The lowest band of a two-dimensional electron in a reversing magnetic field

H = −∂²/∂x² + (−i∂/∂y − A(x))² acts in the continuum plane. The field B = A′ is −1 for x < 0, 0.5 for 0 < x < 1 and 1 for x > 1, and A(0) = 0. Enclose E, the bottom of the spectrum.

Bounds are rounded outwards (lower ones down, upper ones up), and the least values of G and the parabolas' minima are rounded down. Gaps come from the printed numbers.

Here A = −x, ½x and x − 0.5 in turn. For ψ = e^(iky)f(x), the potential for f is (A − k)², with lowest level E(k). The commutator of the two velocities gives H ≥ B ≥ −1. Dropping the field altogether gives 0.

From above, take f = 35 + 4x − 4x² on −2.5 < x < 3.5, and 0 elsewhere.
x | ∫f² | ∫f′² | ∫Af² | ∫A²f²
−2.5 to 0 | 2875/2 | 1720/3 | 25625/24 | 199375/168
0 to 1 | 6361/5 | 16/3 | 6361/20 | 14787/140
1 to 3.5 | 2875/2 | 1720/3 | 42875/24 | 146375/56
The best k is ⟨A⟩ ≈ 0.7649, with energy 0.2778 + 0.9419 − 0.5851, so E ≤ 0.635.

At k = 0.6, for any continuous F, expanding ∫(f′ + Ff)² ≥ 0 bounds E(k) by the least of G = F′ − F² + (A − 0.6)².
x | F | G | least
below −1.5 | 0.25 + 0.9x | 1.1975 + 0.75x + 0.19x² | 0.457
−1.5 to −1.25 | 0.16 + 0.84x | 1.1744 + 0.9312x + 0.2944x² | 0.440
−1.25 to −1 | 0.16 + 0.84x | 1.1744 + 0.9312x + 0.2944x² | 0.470
−1 to −0.75 | 0.08 + 0.76x | 1.1136 + 1.0784x + 0.4224x² | 0.457
−0.75 to −0.5 | 0.02 + 0.68x | 1.0396 + 1.1728x + 0.5376x² | 0.462
−0.5 to −0.25 | −0.04 + 0.56x | 0.9184 + 1.2448x + 0.6864x² | 0.467
−0.25 to 0 | −0.09 + 0.36x | 0.7119 + 1.2648x + 0.8704x² | 0.450
0 to 0.25 | −0.09 + 0.24x | 0.5919 − 0.5568x + 0.1924x² | 0.464
0.25 to 0.5 | −0.11 + 0.32x | 0.6679 − 0.5296x + 0.1476x² | 0.440
0.5 to 0.75 | −0.17 + 0.44x | 0.7711 − 0.4504x + 0.0564x² | 0.465
0.75 to 1 | −0.23 + 0.52x | 0.8271 − 0.3608x − 0.0204x² | 0.445
1 to 1.25 | −0.35 + 0.64x | 1.7275 − 1.752x + 0.5904x² | 0.460
1.25 to 1.5 | −0.4 + 0.68x | 1.73 − 1.656x + 0.5376x² | 0.455
1.5 to 1.75 | −0.4 + 0.68x | 1.73 − 1.656x + 0.5376x² | 0.454
1.75 to 2 | −0.4 + 0.68x | 1.73 − 1.656x + 0.5376x² | 0.478
above 2 | −0.84 + 0.9x | 1.4044 − 0.688x + 0.19x² | 0.788
So E(0.6) ≥ 0.440, against an uncertified estimate of 0.523.

Outside −2.5 ≤ k ≤ 3, |A − k| ≥ 2.5 for 0 ≤ x ≤ 1. Any zero of A − k then has 2.5 magnetic lengths of uniform field on each side. Cut out with Neumann ends, that oscillator starts above 0.98|B|, and the potential is higher everywhere else, so E(k) ≥ 0.98. In between, E(k) − k² is a minimum of functions linear in k, so it's concave and lies above its chords. Fine step potentials bound E(k) at each node:
k | E(k) ≥ | parabola below E back to the last node (rounded) | its minimum
−2.5 | 8.762 | – | –
0.3 | 0.583 | k² − 0.7211k + 0.7093 | 0.583 at 0.3
0.54 | 0.524 | k² − 1.0858k + 0.8188 | 0.524 at 0.54
0.6 | 0.522 | k² − 1.1733k + 0.8660 | 0.521 at 0.587
0.7 | 0.529 | k² − 1.2300k + 0.9000 | 0.521 at 0.62
1 | 0.613 | k² − 1.4200k + 1.0330 | 0.528 at 0.71
1.9 | 0.957 | k² − 2.5178k + 2.1308 | 0.545 at 1.26
3 | 0.999 | k² − 4.8618k + 6.5845 | 0.675 at 2.43
The weakest stretch, 0.6 to 0.7, gives E ≥ 0.521.

Finite elements at k = 0.597 give E ≤ 0.522590. Adding nodes where the bound is weakest, with each E(k) bounded to five places:
nodes | weakest k | lower | gap/max abs(B) | seconds
2 | 0.96 | −3.2 | 3.7 | 0.9
4 | 0.41 | 0.26 | 0.26 | 1
7 | 0.55 | 0.5202 | 0.0024 | 2
10 | 0.60 | 0.522534 | 5.6e-5 | 3
With 10 nodes, the parabolas stay above the unrounded upper bound outside [0.54, 0.62], so any minimizing k lies there.

At k = 0.597, ⟨x⟩ ≈ 0.27, ⟨(A − k)²⟩ ≈ 0.237 and E″ ≈ 1.3, and the regions hold 0.3961, 0.3712 and 0.2327 of the state (uncertified). The band dips at least 0.477 below the bulk Landau level 1.